The lowest energy per electron in the pair-hopping model on the triangular lattice

Spin-½ electrons move on an infinite two-dimensional lattice. The bond vectors, in the lattice basis, are (1,0), (0,1), (1,1). Each site has six bonds.

  H = Σ_bonds [−t T_ij − W P_ij] + Σ_sites U d_i,

with T_ij = Σ_σ (c†_iσ c_jσ + h.c.), n_i = n_i↑ + n_i↓, d_i = n_i↑ n_i↓ and P_ij = c†_i↑ c†_i↓ c_j↓ c_j↑ + h.c. Here t = 1, W = 2 and U = 2. What is the least x = x_c for which H + xN ≥ 0 at every electron number N? Then −x_c is the infimum of the energy per electron.

Bounds are rounded outwards (lower ones down, upper ones up), and Lanczos's values of Δ up; a tiny safety margin can shift even round values. Percentages come from the printed bounds.

A lower bound on x_c. A pair of energy Δ shows that x_c ≥ −Δ/2. The one-electron band is ε = −2 cos k₁ − 2 cos k₂ − 2 cos(k₁ + k₂). Apply c†_i↑ c†_i↓, summed over the cells R with phase exp(ik·R) at k = (0, 0), to the empty lattice. Lanczos's recursion from this state has the diagonal elements −10, −4, −3.2, −1884/655, ≈−2.8759 and squared couplings 24, 20, 20.96, ≈21.368. Numbers marked ≈ are rounded from exact fractions, which the later steps use. Two vectors give Δ = −7 − √(9 + 24) ≤ −12.7445, and further ones −13.2861, −13.4279 and −13.4705.
A larger basis has every configuration, up to translation, that H reaches in a few steps from a pair within one site. With 127 of them, the lowest Δ is about −13.489 at k = (0, 0), −9.381 at (0, π/2), −3.884 at (0, π), −11.047 at (π/3, −π/3), −7.674 at (2π/3, −2π/3), −2.892 at (2π/3, 2π/3) and −5.398 at (π, π/2). At k = (0, 0) the proved bounds are:
steps | configurations | x_c is at least
1 | 7 | 6.3722
2 | 19 | 6.6534
3 | 37 | 6.7202
4 | 61 | 6.7380
6 | 127 | 6.7445
9 | 271 | 6.7451
Going on to 469 configurations adds nothing at this precision.
One electron at k = (0, 0) has energy at most −6.0000, so x_c ≥ 6, which is no better.

An upper bound. Spread the terms of one cell of H + xN over equivalent places in a cluster operator h. The whole is then a positive sum of symmetric copies of h, so if the empty state is lowest in each, it is an exact ground state. The table has the least x for which this was proved, with each type of term's total shared equally and with the shares optimized. Sites are named by position, so 10 is the site at (1,0).
row | sites | bonds | equal weights | optimized | excess over 6.7451 | seconds
(a) | 00 01 | 1 | 9.001 | 9.001 | 33% | <0.1
(b) | 00 01 11 | 3 | 8.359 | 8.359 | 24% | <0.1
(c) | 00 01 10 11 | 5 | 8.284 | 8.001 | 19% | <0.1
(d) | 00 01 02 11 12 | 7 | 8.309 | 7.761 | 15% | <0.1
(e) | 00 01 02 11 12 22 | 9 | 8.438 | 7.619 | 13% | 0.2
(f) | 00 01 10 11 12 21 | 9 | 8.404 | 7.586 | 12% | 0.3
(g) | 00 01 10 11 12 21 22 | 12 | 8.167 | 7.450 | 10% | 0.8

Row (a), with sites numbered from 1 as listed, has bonds 12. At x = 9.01, take
  h = −3 T_12 − 6 P_12 + 2(d_1 + d_2)/2 + 9.01(n_1 + n_2)/2.
With 1, 2, … electrons the lowest levels are all positive: about 1.51, 0.01, 11.52, 20.02. So x_c ≤ 9.01. The table's 9.001 has a separate certificate, not shown, with less rounded coefficients.

Row (b) has bonds 12 13 23. At x = 8.36, take
  h = −3(T_12 + T_13 + T_23)/3 − 6(P_12 + P_13 + P_23)/3 + 2(d_1 + d_2 + d_3)/3 + 8.36(n_1 + n_2 + n_3)/3.
The levels are all positive: about 0.79, 0.0007, 4.84, 7.26, 14.27, 18.72. So x_c ≤ 8.36. The table's 8.359 has a separate certificate.

Row (e) has bonds 12 14 23 24 25 35 45 46 56. At x = 7.62, take
  h = −1.5(T_12 + T_14 + T_23 + T_35 + T_46 + T_56)/6 − 1.5(T_24 + T_25 + T_45)/3 − 3.204(P_12 + P_14 + P_23 + P_35 + P_46 + P_56)/6 − 2.796(P_24 + P_25 + P_45)/3 + 1.831(d_1 + d_3 + d_6)/3 + 0.169(d_2 + d_4 + d_5)/3 + 1.341(n_1 + n_3 + n_6)/3 + 6.279(n_2 + n_4 + n_5)/3.
The levels are all positive: about 0.17, 0.0005, 0.52, 1.05, 1.78, 2.55, 4.15, 5.30, 8.62, 10.30, 14.55, 17.24. So x_c ≤ 7.62. The table's 7.619 has a separate certificate.

Row (f) has bonds 12 13 14 24 25 34 36 45 46. At x = 7.59, take
  h = −0.6 T_14 − 1.2(T_24 + T_34)/2 − 1.2(T_45 + T_46)/2 + 0.734(P_12 + P_13)/2 − 1.822 P_14 − 2.263(P_24 + P_34)/2 − 0.732(P_25 + P_36)/2 − 1.917(P_45 + P_46)/2 + 0.405 d_1 + 0.895(d_2 + d_3)/2 − 0.583 d_4 + 1.283(d_5 + d_6)/2 + 0.601 n_1 + 1.201(n_2 + n_3)/2 + 4.586 n_4 + 1.202(n_5 + n_6)/2.
The levels are all positive: about 0.19, 0.002, 0.62, 1.19, 1.84, 2.56, 3.55, 4.48, 5.62, 6.77, 12.65, 17.18. So x_c ≤ 7.59. The table's 7.586 has a separate certificate.

Row (g) is best, and equal weights reach only 8.167. Result: 6.7451 ≤ x_c ≤ 7.45. So no larger complex can lie more than 0.7049 per electron below the best of the trial states. The upper bound comes from row (g), by a separate certificate that is not shown.